An entropy bound for a polygonal well

(a) A particle in the plane has H = −∇² + N² (ħ²/2m = 1), where N = max[−3x, −2y, x + y, x + 2y, y − 3x]. Enclose its lowest energy E₀.
(b) As in (a), with N = max[−3x, −2y, 2x + y, x + 2y, y − 3x].
(c) As in (a), with N = max[−3x, −2y, 4x + y, x + 2y, y − 3x].

Bounds are rounded outwards (lower ones down, upper ones up). Percentage gaps come from the rounded numbers as printed.

(a) Cut the polygon N ≤ 1 into triangles from the origin. The polygon's sides are
  −3x = 1 from (−1/3, 0) to (−1/3, −1/2): area 1/12, |∇N|² = 9
  −2y = 1 from (−1/3, −1/2) to (3/2, −1/2): area 11/24, |∇N|² = 4
  x + y = 1 from (3/2, −1/2) to (1, 0): area 1/4, |∇N|² = 2
  x + 2y = 1 from (1, 0) to (−1/7, 4/7): area 2/7, |∇N|² = 5
  y − 3x = 1 from (−1/7, 4/7) to (−1/3, 0): area 2/21, |∇N|² = 10
So its area is A = 1/12 + 11/24 + 1/4 + 2/7 + 2/21 = 197/168, and |∇N|² has the mean μ = (3/4 + 11/6 + 1/2 + 10/7 + 20/21)/(197/168) = 918/197.

The logarithmic Sobolev inequality and Gibbs's principle give βE₀ ≥ 2 + ln(πβ/Z) for every β > 0, where Z = ∫exp(−βN²) = A/β. The best β makes the right side 2. The logarithmic Sobolev bound is E₀ ≥ 2√(π/A) = 2√(168π/197) = 4√8274·√π/197 > 3.27.

The state exp(−aN²/2) has the energy μa + 1/a. The best width of the trial state gives E₀ ≤ 2√μ = 2√(918/197) = 6√20094/197 < 4.32.

So 3.27 ≤ E₀ ≤ 4.32, a gap of 24% of the upper bound. A grid gives about 3.59 (uncertified).

(b) The polygon's sides are
  −3x = 1 from (−1/3, 0) to (−1/3, −1/2): area 1/12, |∇N|² = 9
  −2y = 1 from (−1/3, −1/2) to (3/4, −1/2): area 13/48, |∇N|² = 4
  2x + y = 1 from (3/4, −1/2) to (1/3, 1/3): area 5/24, |∇N|² = 5
  x + 2y = 1 from (1/3, 1/3) to (−1/7, 4/7): area 5/42, |∇N|² = 5
  y − 3x = 1 from (−1/7, 4/7) to (−1/3, 0): area 2/21, |∇N|² = 10
So its area is A = 1/12 + 13/48 + 5/24 + 5/42 + 2/21 = 87/112, and |∇N|² has the mean μ = (3/4 + 13/12 + 25/24 + 25/42 + 20/21)/(87/112) = 1486/261.

The logarithmic Sobolev bound is E₀ ≥ 2√(π/A) = 2√(112π/87) = 8√609·√π/87 > 4.02.

The best width of the trial state gives E₀ ≤ 2√μ = 2√(1486/261) = 2√43094/87 < 4.78.

So 4.02 ≤ E₀ ≤ 4.78, a gap of 16% of the upper bound. A grid gives about 4.17 (uncertified).

(c) The polygon's sides are
  −3x = 1 from (−1/3, 0) to (−1/3, −1/2): area 1/12, |∇N|² = 9
  −2y = 1 from (−1/3, −1/2) to (3/8, −1/2): area 17/96, |∇N|² = 4
  4x + y = 1 from (3/8, −1/2) to (1/7, 3/7): area 13/112, |∇N|² = 17
  x + 2y = 1 from (1/7, 3/7) to (−1/7, 4/7): area 1/14, |∇N|² = 5
  y − 3x = 1 from (−1/7, 4/7) to (−1/3, 0): area 2/21, |∇N|² = 10
So its area is A = 1/12 + 17/96 + 13/112 + 1/14 + 2/21 = 365/672, and |∇N|² has the mean μ = (3/4 + 17/24 + 221/112 + 5/14 + 20/21)/(365/672) = 3186/365.

The logarithmic Sobolev bound is E₀ ≥ 2√(π/A) = 2√(672π/365) = 8√15330·√π/365 > 4.80.

The best width of the trial state gives E₀ ≤ 2√μ = 2√(3186/365) = 6√129210/365 < 5.91.

So 4.80 ≤ E₀ ≤ 5.91, a gap of 19% of the upper bound. A grid gives about 5.12 (uncertified).